Raising a lower bound with batches of operators: 7 electrons in 6 orbitals of SeO⁺ at 1.33 Å

SeO⁺, with its nuclei 1.33 Å apart along z. We keep 7 electrons in 6 localized ROHF/def2-SVP orbitals of the doublet, and freeze the other 34. Filled in the mean field: 1 = s(Se), 2 = σ(Se–O), 3 = πy(Se–O). Half filled: 4 = πx*(Se–O). Empty: 5 = πy*(Se–O), 6 = σ*(Se–O).

Let a_p and b_p remove an up and a down electron from orbital p, and E_pq = a_p†a_q + b_p†b_q. Then H = Σ h_pq E_pq + ½ Σ (pq|rs) (E_pq E_rs − δ_qr E_ps) is defined by these rounded integrals, with h_pq = h_qp and (pq|rs) = (qp|rs) = (rs|pq). Any others are set to zero. That can drop small repulsion integrals. With that and the rounding, this H is only a model of the active space. Energies are in millihartree.
h11 = −3355, h22 = −5032, h33 = −3762, h44 = −3048, h55 = −3103, h66 = −2914, h12 = −186, h16 = −246, h26 = 318, h35 = 284
(11|11) = 539, (11|22) = 360, (11|33) = 331, (11|44) = 425, (11|55) = 397, (11|66) = 390, (22|22) = 916, (22|33) = 651, (22|44) = 436, (22|55) = 487, (22|66) = 585, (33|33) = 588, (33|44) = 387, (33|55) = 459, (33|66) = 470, (44|44) = 422, (44|55) = 383, (44|66) = 394, (55|55) = 434, (55|66) = 413, (66|66) = 462
(12|12) = 8, (13|13) = 21, (14|14) = 84, (15|15) = 68, (16|16) = 49, (23|23) = 93, (24|24) = 16, (25|25) = 22, (26|26) = 115, (34|34) = 10, (35|35) = 131, (36|36) = 30, (45|45) = 19, (46|46) = 23, (56|56) = 28
(11|12) = −6, (11|16) = −33, (11|26) = 39, (11|35) = 69, (22|12) = 6, (22|16) = 87, (22|26) = −170, (22|35) = −140, (33|12) = 6, (33|16) = 63, (33|26) = −103, (33|35) = −128, (44|12) = 2, (44|16) = 14, (44|26) = −15, (44|35) = −6, (55|12) = 3, (55|16) = 28, (55|26) = −41, (55|35) = −35, (66|12) = 3, (66|16) = 34, (66|26) = −67, (66|35) = −48
(12|16) = 14, (12|26) = 14, (12|35) = 9, (13|15) = 36, (13|23) = 14, (13|25) = 4, (13|36) = 15, (13|56) = 11, (14|46) = 11, (15|23) = 25, (15|36) = 17, (15|56) = 17, (16|26) = −16, (16|35) = −17, (23|25) = −30, (23|36) = −7, (23|56) = 41, (24|46) = −4, (25|36) = 20, (25|56) = −8, (26|35) = 92, (34|45) = 4, (36|56) = 4

E₀ is the lowest energy of this finite-basis H for 7 electrons with total spin 1/2. ⟨H⟩ is linear in the moments γ_pq = ⟨E_pq⟩ and Γ(pq|rs) = ⟨E_pq E_rs⟩ − δ_qr γ_ps, the spin-free one- and two-electron reduced density matrices (RDMs). As H is real, we can take the state to be real, with γ_pq = γ_qp and Γ(pq|rs) = Γ(rs|pq) = Γ(qp|sr). Minimizing ⟨H⟩ over all values of the moments that meet a chosen set of necessary conditions is a semidefinite program, and gives a lower bound (the variational 2-RDM method, or bootstrap).

Our operators are the excitations E_pq, the triplet excitations M_pq = √6 b_p†a_q, the singlet pairs S_pq = b_q a_p + b_p a_q, the triplet pairs T_pq = √6 a_q a_p, the hole pairs S† and T†, and c_p = √2 a_p and c†. The square roots only clear fractions. Averaging a state over all directions of its spin leaves γ and Γ unchanged, so we always do so, for trial states too. Then γ and Γ determine the averages of our operators' products.

The N-representability conditions that we impose are:
- Sum rules, two for the number of electrons and one for the total spin: Σ γ_pp = 7, Σ_r Γ(pq|rr) = 6γ_pq and Σ Γ(pq|qp) = −12.
- Box bounds: 0 ≤ γ_pp ≤ 2, 0 ≤ Γ(pp|qq) ≤ 4, and any other γ is within ±1 and Γ within ±2.
- ⟨A†A⟩ ≥ 0 for each single operator A above.
- The square O†O has ⟨O†O⟩ ≥ 0 for every real combination O of the operators in a chosen basis, so that their moment matrix ⟨A†B⟩ is positive semidefinite. It has a block for each type of operator, and the constant 1 counts as type E. Complete blocks give the P (S, T), Q (S†, T†) and G (E, M) conditions.

This H is small enough to diagonalize, so we do that first. To make a trial state, we take the main kets of the exact lowest state, and optimize and round their amplitudes. This trial state, which we don't normalize, gives an upper bound. In its kets, pq creates the singlet pair a_p†b_q† + a_q†b_p†, pp creates a_p†b_p†, and a lone p creates a_p†.
ψ = 200|11 22 33 4⟩ − 30|11 22 55 4⟩ − 11|22 33 55 4⟩ − 7|11 33 66 4⟩ + 6|11 22 35 4⟩ − 6|11 26 35 4⟩ − 5|22 33 66 4⟩ − 4|11 22 66 4⟩ + 3|11 23 56 4⟩ + 3|16 22 35 4⟩ + 2|11 26 55 4⟩ − 2|12 33 55 4⟩ − 2|12 33 66 4⟩ − 2|14 22 33 6⟩ − 2|15 22 36 4⟩ + |11 55 66 4⟩
Its energy is U ≈ −17837.170, and its correlation energy, counted from its first ket, is 44. The orbitals hold 1.99, 1.99, 1.95, 1.00, 0.06 and 0.01 electrons. By the gap we mean U minus the lower bound, and by a gain or loss a rise or fall of the lower bound. We also solve with complete blocks beforehand, and use that bound and E₀ to judge our progress and decide when to stop.

We start with these operators in the basis:
Complete blocks: E, S†, T
The bound is then −17860.38.

For a large molecule, one solve for each operator is too slow, so here we add batches of up to 8. A candidate is an operator or small group that would give its block a negative eigenvalue at the minimizer, and its square is that of the lowest eigenvector. In each round we shortlist up to 80 candidates, by cheap estimates that use ψ. Choices are made before rounding, and ties or very near ties are broken arbitrarily. Gains, losses and computed bounds follow from the rounded gaps, so a very small gain or loss shows as zero. Moments, matrix entries, weights and other diagnostics are each rounded from unrounded values, so they can disagree in the last digits, or show as zero when small. Numbers are computed in floating point unless they are called proved. Proved bounds are rounded outwards, and the windows between them come from the printed numbers, as do percentages. By the minimizer we mean the optimal moments, taken near their analytic centre if they aren't unique.

If a square averages to −v at the minimizer, forcing it up to zero should raise the bound by about kv²/2, where k is its stiffness. A new operator often gains more than that, since it allows other squares too. One extra solve gives the stiffness of every square: 1/k = gᵀ(∇²Φ)⁻¹g, where g is the gradient of that average with respect to the independent moments, and Φ = −μ Σ log det is the interior-point solver's barrier, summed over the blocks and scalar inequalities, at the central path's point with μ = gap/200.

Candidates can overlap, if they push the minimizer the same way. With C_ij = g_iᵀ(∇²Φ)⁻¹g_j, the overlap of two is C_ij/√(C_ii C_jj), and a batch's joint estimate is the maximum of w·v − wᵀCw/2 over weights w ≥ 0. We fill batches in several ways: by violation per operator, by estimate per operator, by whatever adds most to the joint estimate per operator, and by estimate within each of the two most promising blocks, if that gives a full batch that is new. To offset the factors √6, we divide the violations in blocks M, T and T† by 3 before comparing them. We then solve again for each batch and keep the best. The gains of single candidates and pairs are shown only for comparison, and the pairs are mostly those with the lowest and highest overlaps.

The dual solution is a certificate: it writes ⟨H⟩ as the bound plus nonnegative terms, such as weighted squares. A term's slack is its value in ψ, so the slacks add up to the gap and show where the bound, or ψ, falls short. In a tight certificate, an operator's square can therefore have a large weight only if the operator nearly annihilates ψ. A certificate's split into squares isn't unique, so squares that we quote in different places can come from different splits.

Round 1. The gap is 23.21.
Terms with most slack, taking at most one from each block: the square of S11† + 0.57 S22† + 0.48 S33† + 0.19 S55† + … with weight 83 has 3.3; the square of E26 − 0.58 E22 + 0.42 E35 + 1.15 + … with weight 359 has 2.9.
The candidates in any of the batches:
add | lowest eigenvector of the enlarged matrix | eigenvalue −v | eigenvector's square in ψ | k | kv²/2 | gain
M11, M21 | 0.8 M11 + 0.6 M21 | −0.052 | 0.0058 | 440 | 0.59 | 1.83
M13, M23 | 0.8 M23 + 0.6 M13 | −0.060 | 0.0080 | 540 | 1.0 | 2.14
M22, M33 | 0.7 M22 + 0.7 M33 | −0.040 | 0.017 | 2400 | 1.9 | 2.76
M26, M62 | M26 − 0.08 M62 | −0.039 | 0.014 | 3800 | 2.9 | 3.32
S33, S55 | S55 + 0.2 S33 | −0.10 | 0.014 | 540 | 2.7 | 1.49
S44, S55 | 0.7 S44 + 0.7 S55 | −0.25 | 0.050 | 22 | 0.69 | 0.64
S44, S66 | 0.7 S44 + 0.7 S66 | −0.23 | 0.005 | 33 | 0.87 | 0.72
T15†, T25† | 0.7 T15† + 0.7 T25† | −0.044 | 0.0048 | 450 | 0.44 | 1.68
T16†, T26† | 0.8 T26† + 0.6 T16† | −0.043 | 0.0056 | 1200 | 1.1 | 3.03
Some pairs of them:
one | other | overlap | gain from both
M11, M21 | T16†, T26† | 0.44 | 3.30
M13, M23 | T15†, T25† | 0.53 | 2.38
M26, M62 | S44, S55 | −0.06 | 4.01
S44, S55 | T15†, T25† | −0.12 | 2.42
The batches:
filled by | candidates | sum of estimates | joint estimate | gain
most violated | S44, S55; M13, M23; M11, M21; T15†, T25† | 2.72 | 2.2 | 4.26
highest estimates | M26, M62; S33, S55; M22, M33; T16†, T26† | 8.6 | 6.2 | 7.63
best joint estimate | M26, M62; S33, S55; S44, S66; M22, M33 | 8.37 | 6.8 | 8.10
block M only | M26, M62; M22, M33; M13, M23; M11, M21 | 6.39 | 4.0 | 8.06
We keep M22, M26, M33, M62, S33, S44, S55 and S66. To see why M26 and M62 go together, note that M26|11 33 66 4⟩ = −M62|11 22 33 4⟩. These kets have amplitudes −7 and 200 in ψ, so they cancel in M26 − 0.035 M62. Its square averages to 0.0019 in ψ, against 0.0091 for M26 alone. The new certificate has M62 in the square of M26 + 0.1 M22 + 0.08 M33 − 0.05 M62, with weight 145, and its cross terms with M62 supply 40 of the coefficient 115 of Γ(26|26) in ⟨H⟩.

Round 2. The gap is 15.11.
Terms with most slack: the square of S11† + 0.4 S33† + 0.39 S22† + 0.17 S26† + … with weight 103 has 2.1; the square of E22 − 0.95 E26 − 0.55 E35 − 2 + … with weight 217 has 1.8.
The off-diagonal moments that lower the minimizer's energy most, relative to ψ, are Γ(22|35) = 0.131 (0.098 in ψ; coefficient −280 in ⟨H⟩, counting every term with this moment), Γ(33|35) = 0.077 (0.058 in ψ; coefficient −256 in ⟨H⟩), Γ(26|35) = −0.170 (−0.144 in ψ; coefficient 184 in ⟨H⟩) and Γ(35|53) = −0.03 (0.00 in ψ; coefficient 131 in ⟨H⟩).
The candidates in any of the batches:
add | eigenvector | −v | in ψ | k | kv²/2 | gain
M11 | 0.7 M11 + 0.5 M33 + 0.5 M22 + 0.1 M26 + … | −0.041 | 0.012 | 590 | 0.50 | 1.55
M12 | 0.7 M22 + 0.5 M12 + 0.5 M33 + … | −0.033 | 0.010 | 850 | 0.46 | 1.78
M13, M23 | 0.8 M23 + 0.6 M13 | −0.031 | 0.0080 | 630 | 0.30 | 0.88
M21 | 0.6 M21 + 0.6 M33 + 0.4 M22 − 0.3 M26 + … | −0.014 | 0.021 | 1300 | 0.13 | 0.26
M35 | 0.7 M26 − 0.5 M33 − 0.5 M22 − 0.2 M35 + … | −0.0068 | 0.0074 | 4300 | 0.10 | 0.30
M44 | M26 − 0.1 M33 − 0.1 M22 + 0.04 M44 + … | −0.0050 | 0.0088 | 6500 | 0.08 | 0.20
M53 | 0.8 M26 − 0.5 M33 − 0.4 M22 − 0.05 M53 + … | −0.011 | 0.0090 | 7800 | 0.47 | 0.78
M66 | 0.7 M66 + 0.5 M22 + 0.4 M33 + 0.04 M26 + … | −0.030 | 0.0091 | 1300 | 0.59 | 1.11
S11 | 0.9 S55 + 0.5 S66 + 0.2 S33 + 0.09 S11 + … | −0.033 | 0.011 | 1300 | 0.71 | 0.44
S16 | 0.8 S55 − 0.6 S16 − 0.3 S44 + 0.1 S33 + … | −0.010 | 0.014 | 760 | 0.04 | 0.08
T12†, T35† | 0.7 T12† − 0.7 T35† | −0.024 | 0.0021 | 380 | 0.11 | 0.12
T13†, T15†, T23† | 0.7 T23† + 0.6 T13† + 0.5 T15† | −0.027 | 0.0016 | 610 | 0.22 | 0.35
T16†, T26†, T35† | 0.7 T26† + 0.5 T35† + 0.5 T16† | −0.036 | 0.0028 | 1000 | 0.65 | 2.63
T25†, T36† | 0.9 T25† + 0.4 T36† | −0.011 | 0.0034 | 1800 | 0.11 | 0.21
Some pairs of them:
one | other | overlap | gain from both
M12 | M21 | 0.74 | 1.82
M21 | M35 | −0.03 | 0.59
M35 | M53 | 0.56 | 0.79
M35 | T16†, T26†, T35† | −0.24 | 2.98
The batches:
filled by | candidates | sum of estimates | joint estimate | gain
most violated | S11; M11; M12; M66; S16; M13, M23; M21 | 2.73 | 1.8 | 5.07
highest estimates | S11; M66; M11; M12; M53; T16†, T26†, T35† | 3.38 | 2.6 | 5.39
best joint estimate | S11; M66; M53; M11; M12; T12†, T35†; M44 | 2.92 | 2.7 | 5.35
block M only | M66; M11; M12; M53; M13, M23; M21; M35 | 2.55 | 1.8 | 5.14
block T† only | T16†, T26†, T35†; T13†, T15†, T23†; T25†, T36† | 0.98 | 0.94 | 3.75
We keep M11, M12, M53, M66, S11, T16†, T26† and T35†.

Round 3. The gap is 9.72.
Slack in each block or other part of the certificate, leaving out any that rounds to zero: single operators 0.8, E 3.7, M 0.8, S 0.1, S† 3.3, T 0.6, T† 0.4.
Terms with most slack: the square of E26 + 0.66 E35 − 0.42 E22 + 0.97 + … with weight 242 has 1.0; the square of S14† − 0.16 S24† + 0.11 S46† with weight 71 has 0.9; the square of S45 with weight 20 has 0.6.
Off the diagonal, the energy is lowered most by Γ(35|35) = −0.314 (−0.289 in ψ; coefficient 131 in ⟨H⟩), Γ(22|35) = 0.108 (0.098 in ψ; coefficient −280 in ⟨H⟩) and Γ(16|16) = −0.11 (−0.05 in ψ; coefficient 49 in ⟨H⟩).
The candidates in any of the batches:
add | eigenvector | −v | in ψ | k | kv²/2 | gain
M21 | 0.6 M21 + 0.5 M11 − 0.5 M66 − 0.3 M22 + … | −0.010 | 0.0057 | 2900 | 0.15 | 0.33
M31, M32, M56 | M56 + 0.2 M32 − 0.2 M31 | −0.015 | 0.011 | 2100 | 0.24 | 0.19
M31, M32, M56, M65 | M56 + 0.2 M32 − 0.2 M31 + 0.1 M65 | −0.020 | 0.0076 | 1600 | 0.32 | 0.24
M35 | 0.8 M35 + 0.6 M26 − 0.1 M53 + 0.1 M33 + … | −0.016 | 0.0028 | 490 | 0.06 | 0.10
M44 | M26 + 0.06 M66 + 0.05 M22 + 0.05 M44 + … | −0.0080 | 0.010 | 3700 | 0.12 | 0.27
M55 | 0.5 M11 + 0.4 M22 + 0.4 M33 + 0.4 M55 + … | −0.011 | 0.0006 | 1300 | 0.08 | 0.71
S12, S22, S35 | 0.8 S66 + 0.6 S55 − 0.2 S35 + 0.1 S33 + … | −0.0083 | 0.0071 | 3000 | 0.10 | 0.13
S16 | 0.6 S16 + 0.5 S44 − 0.4 S55 − 0.4 S66 + … | −0.0030 | 0.0080 | 1300 | 0.01 | 0.01
S22 | 0.8 S66 + 0.5 S55 + 0.3 S44 + 0.04 S22 + … | −0.0039 | 0.0069 | 6700 | 0.05 | 0.05
S34, S45 | S45 + 0.1 S34 | −0.014 | 0.048 | 1600 | 0.16 | 0.23
T12† | 0.8 T35† − 0.5 T12† + 0.2 T26† + 0.1 T16† | −0.0083 | 0.0020 | 870 | 0.03 | 0.16
T25†, T36† | 0.9 T25† + 0.3 T36† | −0.014 | 0.0029 | 2300 | 0.23 | 0.22
Some pairs of them:
one | other | overlap | gain from both
M55 | S34, S45 | −0.28 | 1.06
M55 | T25†, T36† | 0.27 | 0.80
S16 | T12† | 0.35 | 0.18
T12† | T25†, T36† | 0.04 | 0.43
The batches:
filled by | candidates | sum of estimates | joint estimate | gain
most violated | S34, S45; M35; S22; M55; M21; S16; T12† | 0.54 | 0.66 | 1.69
highest estimates | M21; M44; T25†, T36†; M55; M31, M32, M56 | 0.82 | 0.64 | 1.43
best joint estimate | M21; M44; M55; S34, S45; S12, S22, S35 | 0.61 | 1.0 | 1.87
block M only | M21; M44; M55; M31, M32, M56, M65; M35 | 0.73 | 0.64 | 2.06
We keep M21, M31, M32, M35, M44, M55, M56 and M65.

Round 4. The gap is 7.66.
The candidates in any of the batches:
add | eigenvector | −v | in ψ | k | kv²/2 | gain
M13 | 0.9 M13 + 0.4 M31 − 0.3 M56 − 0.1 M32 + … | −0.0084 | 0.0058 | 1600 | 0.06 | 0.10
M15 | M56 − 0.2 M31 + 0.2 M32 − 0.08 M15 + … | −0.00019 | 0.0081 | 7700 | <0.01 | 0.00
M16 | 0.7 M16 + 0.7 M35 − 0.2 M33 − 0.1 M53 + … | −0.023 | 0.033 | 780 | 0.21 | 0.36
M23 | 0.9 M56 − 0.4 M23 + 0.1 M32 − 0.1 M31 + … | −0.00082 | 0.010 | 6200 | <0.01 | 0.01
M36 | 0.9 M56 + 0.3 M36 − 0.2 M31 + 0.2 M32 + … | −0.0021 | 0.0077 | 6300 | 0.01 | 0.04
M51 | M56 − 0.2 M31 + 0.2 M32 − 0.011 M51 + … | −0.00064 | 0.0080 | 8800 | <0.01 | 0.01
M52 | M56 + 0.2 M32 − 0.2 M31 + 0.006 M52 + … | −0.00018 | 0.0082 | 9100 | <0.01 | 0.00
M61 | 0.8 M35 − 0.5 M26 − 0.2 M11 − 0.03 M61 + … | −0.0047 | 0.020 | 8000 | 0.09 | 0.15
S12 | 0.8 S66 + 0.6 S55 + 0.1 S33 − 0.04 S12 + … | −0.0028 | 0.0063 | 6300 | 0.02 | 0.06
S16 | 0.8 S44 + 0.5 S16 − 0.3 S66 − 0.2 S55 + … | −0.0047 | 0.0038 | 950 | 0.01 | 0.03
S22 | 0.9 S66 + 0.5 S55 + 0.09 S33 + 0.04 S22 + … | −0.0056 | 0.0046 | 7400 | 0.12 | 0.14
S34, S45 | S45 + 0.1 S34 | −0.013 | 0.047 | 1500 | 0.13 | 0.08
S35 | 0.8 S66 + 0.5 S55 − 0.3 S35 − 0.1 S44 + … | −0.0035 | 0.0094 | 1800 | 0.01 | 0.04
T12† | 0.8 T35† − 0.6 T12† + 0.1 T26† + 0.07 T16† | −0.0062 | 0.0023 | 1100 | 0.02 | 0.09
T15†, T25† | 0.9 T15† + 0.5 T25† | −0.0094 | 0.0030 | 2600 | 0.11 | 0.21
T15†, T25†, T36† | 0.7 T15† + 0.7 T25† + 0.2 T36† | −0.012 | 0.0019 | 2200 | 0.16 | 0.31
Some pairs of them:
one | other | overlap | gain from both
M13 | M16 | −0.37 | 0.72
M13 | S16 | 0.01 | 0.13
M15 | M51 | 0.92 | 0.02
M51 | M52 | 0.97 | 0.02
The batches:
filled by | candidates | sum of estimates | joint estimate | gain
most violated | M16; S34, S45; S22; S16; S35; S12; M13 | 0.56 | 0.61 | 1.10
highest estimates | M16; S22; M61; S34, S45; T15†, T25†; M13 | 0.72 | 0.68 | 1.33
best joint estimate | M16; M13; S22; M61; T15†, T25†, T36†; T12† | 0.66 | 0.70 | 1.35
block M only | M16; M61; M13; M36; M23; M51; M52; M15 | 0.37 | 0.45 | 1.38
We keep M13, M15, M16, M23, M36, M51, M52 and M61. Note that M16|22 33 66 4⟩ = −M61|11 22 33 4⟩. These kets have amplitudes −5 and 200 in ψ, so they cancel in M16 − 0.025 M61. Its square averages to 0.0015 in ψ, against 0.0051 for M16 alone.

With 32 operators added, the bound is −17843.45 and the gap is 6.28. We stop here, because little is left to gain in this way.

To judge what completing one block would gain, we can add up kv²/2 over the negative eigenvectors that it would have at the last minimizer:
block | lowest eigenvalue | Σ kv²/2 | gain
M | −0.0079 | 0.07 | 0.11
S | −0.010 | 0.29 | 0.39
T† | −0.0074 | 0.07 | 0.16
Completing every block, which gives all of P, Q and G, would leave a gap of 5.62. Adding the T1 and T2 conditions as well, ⟨O†O + OO†⟩ ≥ 0 for every cubic O, would leave 1.277.

The sum-of-squares certificate for the conditions that we chose, rounded to rational numbers and verified in exact arithmetic, proves E₀ ≥ −17843.45. These are some of its main squares:
weight | operator | slack
610 | E26 + 0.15 E35 − 0.14 E22 + 0.41 + … | 0.4
166 | E22 + 0.8 E66 − 0.46 E21 − 2.63 + … | 0.4
107 | S11† + 0.26 S33† + 0.18 S44† + 0.15 S35† + … | 0.2
98 | E35 + 0.32 E66 − 0.24 E16 − 0.45 + … | 0.3
48 | S35† − 0.76 S33† − 0.68 S16† + 0.19 S12† + … | 0.3
32 | M16 − 0.55 M21 + 0.51 M35 − 0.38 M12 + … | 0.8
Since E26 puts an electron into the nearly full σ(Se–O), it nearly annihilates ψ, and its square averages to only 0.014 there.
Since S11† puts an electron into the nearly full s(Se), it nearly annihilates ψ, and its square averages to only 0.014 there.

With the trial state, we have proved −17843.45 ≤ E₀ ≤ −17837.17, a window of 6.28, or 14% of ψ's correlation energy. Our earlier diagonalization gave E₀ ≈ −17838.10, so the lower bound is off by 5.35 and the upper by 0.93.